Error bounds on the occupation of 13b in dimethyl disulfide

Dimethyl disulfide, C₂H₆S₂, has the SMILES CSSC, whose order numbers its heavy atoms. The conformer taken has these (x, y, z) in Å and their images under (x, y) → (−x, −y): C1 (0.27, 1.82, −0.10), S2 (−0.52, 0.85, 1.18), H on C1 (1.32, 2.00, 0.13), H on C1 (−0.26, 2.78, −0.13), H on C1 (0.18, 1.35, −1.08). Ĥ is the Coulomb Hamiltonian of 8 electrons (42 more are frozen) in 7 orbitals: 11b² 12a² 12b² 13a² of Hartree–Fock (RHF) in cc-pVDZ, and the span of their 3 most occupied MP2 natural virtuals. Its rounded integrals define a finite-basis problem, not the continuum one. Energies are in mEh, with totals counted from E(RHF) = −874.290 Eh. The Fock levels are 11b −493, 12a −440, 12b −355, 13a −345, 13b 343, 14b 432 and 14a 452. Percentages are uncertified weights of vectors in excitations i → a of the RHF determinant (only the largest are listed).

ψ is the lowest of 254 ¹A states (in C₂), and A is the occupation of 13b, the number of electrons in that orbital. Operators are projected on these states. Enclose ⟨A⟩ in ψ from the means E, a and standard deviations σ, Δ of Ĥ, A in trial states φ: Ritz vectors in the Hartree–Fock determinant's Krylov spaces. A sharp floor under the second level may be used. Bounds are rounded outwards. Widths are taken from the printed bounds; other table entries, intermediate steps and diagnostics use unrounded values.

As an exception, ratios quoted in the text come from the printed numbers. Bounds on sin θ are rounded up, and the worst-case cos θ down.

The one-electron matrix of A has the rounded eigenvalues 0 (×6), 1. Filling the unrounded ones from either end with 4 pairs gives A₋ = 0 ≤ A ≤ A₊ = 2. The determinant is an eigenstate of A, with Δ = 0, and its σ² = 159² is 14% 12a 13a → 13b 14b, 12% 12a² → 13b² and 7.3% 13a² → 14b². The second ¹A level (95% 12b → 13b), rounded down, is β = 386. A verified Cholesky factorization of Ĥ − β plus a rank-one term proves that only ψ lies below it (this step needs the whole matrix, and is not timed below).

Write ψ = φ cos θ + χ sin θ, with χ ⊥ φ. Any admixture of levels above β adds to the spread of φ's energy, so (Temple, Eckart) tan θ ≤ σ/(β − E), which for Krylov 2 is 37.16/(386 + 20.0): at worst, sin θ = 0.09115 and cos θ = 0.9958. If B ⪰ 0 has mean b in φ, Cauchy–Schwarz gives ⟨B⟩ ≥ ⟨ψ|B|φ⟩²/b ≥ (b cos θ − Δ sin θ)²/b for a positive bracket (Weinhold). Here a = 0.012 and Δ = 0.1413. For B = A the bracket is 0.012×0.9958 − 0.1413×0.09115 = −0.001, which adds nothing to A₋. For B = 2 − A the bracket is 1.988×0.9958 − 0.1413×0.09115 = 1.967, so ⟨A⟩ ≤ 2 − 1.967²/1.988 < 0.055.

The same steps for each trial state, with the milliseconds taken to find it, give:
φ | dimension | ms | E | σ | a | Δ | sin θ ≤ | lower | upper
RHF | 1 | <0.1 | 0.0 | 159 | 0.000 | 0 | 0.381 | A₋ | 0.29
Krylov 2 | 2 | 0.5 | −20.0 | 37.2 | 0.012 | 0.141 | 0.0912 | A₋ | 0.055
Krylov 4 | 4 | 0.9 | −20.9 | 7.28 | 0.016 | 0.163 | 0.0179 | 0.010 | 0.023
Krylov 6 | 6 | 1 | −20.9 | 1.92 | 0.0163 | 0.165 | 0.00473 | 0.0148 | 0.0180
Krylov 8 | 8 | 1 | −20.9 | 0.343 | 0.01631 | 0.164 | 0.000844 | 0.01603 | 0.01659
Krylov 12 | 12 | 2 | −20.9 | 0.0240 | 0.016306 | 0.164 | 5.91×10⁻⁵ | 0.016286 | 0.016326

The width at Krylov 12 is 0.25% of 0.0163, the distance from RHF's 0 to the uncertified true 0.0163.

Diagonalization (uncertified) gives E₀ = −20.91 and ⟨A⟩ = 0.0163067, and locates the slack. For some of the trial states, the table compares the bound on sin θ that an exact E₀ would allow with the true value, and then shows what the error χ is made of and how much it changes ⟨A⟩:
φ | E − E₀ | Eckart's √((E − E₀)/(β − E₀)) | true sin θ | χ | unsigned cosine of χ and (A − a)φ | linear term, sin 2θ ⟨χ, Aφ⟩ | ⟨A⟩ − a
Krylov 2 | 0.95 | 0.049 | 0.030 | 47% doubles | 0.37 | 0.0031 | 0.0039
Krylov 4 | 0.042 | 0.011 | 0.0073 | 78% singles | 0.081 | 0.00019 | 0.00023
Krylov 6 | 0.0025 | 0.0025 | 0.0017 | 59% singles | 0.083 | −4.5×10⁻⁵ | −4.3×10⁻⁵
Krylov 8 | 9.0×10⁻⁵ | 0.00048 | 0.00033 | 63% singles | 0.037 | −4.1×10⁻⁶ | −4.0×10⁻⁶

At Krylov 4, the bound on sin θ is 2.5 times the truth: it allows for an error only 407 above E₀, while the root-mean-square excitation is 995. For Krylov 4, (A − a)φ is 97% doubles and χ mainly singles, and taking the two as parallel overstates the linear term 12-fold.

With Krylov 12's sin θ ≤ 5.91×10⁻⁵, other observables are bounded too:
observable | range | RHF | a | Δ | lower | upper
spatial extent, Σr² over the 8 active electrons, about the centre of nuclear charge (in a₀²) | [76.6, 101.7] | 97.1916 | 97.07326 | 3.75 | 97.07281 | 97.07371
kinetic energy, ½Σp² over the 8 active electrons (in Eh) | [12.52, 18.84] | 14.274 | 14.26409 | 1.01 | 14.26396 | 14.26421

Varying S2–S3 (moving its two sides rigidly), with new orbitals, Krylov 12 gives:
S2–S3 | β − E | σ | sin θ ≤ | range | a | Δ | lower | upper
1.70 Å | 446 | 0.0243 | 5.45×10⁻⁵ | [0, 2] | 0.011387 | 0.137 | 0.011372 | 0.011402
1.99 Å | 407 | 0.0240 | 5.91×10⁻⁵ | [0, 2] | 0.016306 | 0.164 | 0.016286 | 0.016326
2.30 Å | 238 | 0.0686 | 0.000289 | [0, 2] | 0.04030 | 0.270 | 0.04014 | 0.04046
2.70 Å | 107 | 0.457 | 0.00427 | [0, 2] | 0.1402 | 0.505 | 0.1359 | 0.1446
3.20 Å | 41 | 1.14 | 0.0280 | [0, 2] | 0.384 | 0.785 | 0.341 | 0.430

So ⟨A⟩ rises at each step from 1.70 Å to 3.20 Å.